Inner projections for two particles in a two-dimensional trap, with Rydberg-dressed repulsion

Two particles in ℝ² have H = ½(p₁² + p₂² + r₁² + r₂²) + V in oscillator units, with V = 300/(1 + r⁶) at distance r. E is the second level with relative angular momentum 4 (as for bosons) and an unexcited centre of mass.

Bounds are rounded outwards (lower ones down, upper ones up). Gaps come from the printed numbers.

Write the state as f(r) times the free r⁴ exp(−r²/4). On f, H = 6 + K + V, and means ⟨…⟩ have the weight r⁹ exp(−r²/2). Here Krᵏ = k rᵏ − k(k + 8) rᵏ⁻², so Kr² = −20 + 2r², Kr³ = −33r + 3r³ and Kr⁴ = −48r² + 4r⁴. Its levels are 0, 2, 4, 6, … ⟨Krᵏ⟩ = 0 and ⟨r⟩ = μ = (315/128)√(π/2) ≈ 3.084328 give ⟨r²⟩ = 10, ⟨r³⟩ = 11μ, ⟨r⁴⟩ = 120, ⟨r⁵⟩ = 143μ, ⟨r⁶⟩ = 1680, ⟨r⁷⟩ = 2145μ, ⟨r⁸⟩ = 26880, ⟨r⁹⟩ = 36465μ, ⟨r¹⁰⟩ = 483840, ⟨r¹¹⟩ = 692835μ, ⟨r¹²⟩ = 9676800, ⟨r¹³⟩ = 14549535μ and ⟨r¹⁴⟩ = 212889600.

Schwarz's inequality gives V ≥ |g⟩⟨g|/⟨g²/V⟩ for any g. Choosing g = (K − ε)f makes this weaker repulsion solvable: it lifts as many of K's levels above ε as the quadratic form G = ⟨fg⟩ + ⟨g²/V⟩ has negative directions. Try f = 1 − (1/10)r², with Kf = 2 − (1/5)r² and 1/V = (1 + r⁶)/300:
⟨f²⟩ = ⟨1 − (1/5)r² + (1/100)r⁴⟩ = 1 − 2 + 6/5 = 1/5
⟨(1 + r⁶)f²⟩ = ⟨1 − (1/5)r² + (1/100)r⁴ + r⁶ − (1/5)r⁸ + (1/100)r¹⁰⟩ = 5713/5.
So G = (5713/1500)(ε − 2)² − (1/5)(ε − 2), negative from 2.000 to 2.053. Hence E − 6 ≥ 2.052.

At ε = 2.802, one of two levels must be lifted:
f = 1 − 2.174r² + 0.7114r³ − 0.03444r⁴
g ≈ 40.678 − 23.4762r + 3.39667r² + 0.140857r³ − 0.0412591r⁴ (used unrounded)
⟨fg⟩ ≈ −5.51363
⟨g²/V⟩ ≈ 5.50872.
G ≈ −0.00491 < 0, so E − 6 ≥ 2.802. Bazley's projection on 2, 3, 4, 8 and 16 of K's eigenfunctions gives 2.124, 2.386, 2.635, 2.8485 and 2.8520.

Building f from the first n of 1, r², r³, …, with Rayleigh–Ritz in the same, encloses E − 6. Gaps are relative to V's shift of this level, about 0.854.
n | lower | upper | gap | time
3 | 2.56 | 2.88 | 37% | 10 ms
4 | 2.802 | 2.865 | 7.4% | 10 ms
6 | 2.846 | 2.858 | 1.4% | 20 ms
8 | 2.8500 | 2.8538 | 0.44% | 30 ms
12 | 2.85331 | 2.85357 | 0.030% | 70 ms
16 | 2.853526 | 2.853546 | 0.0023% | 0.14 s
24 | 2.85354057 | 2.85354156 | 0.00012% | 0.31 s
So 8.85354057 ≤ E ≤ 8.85354156.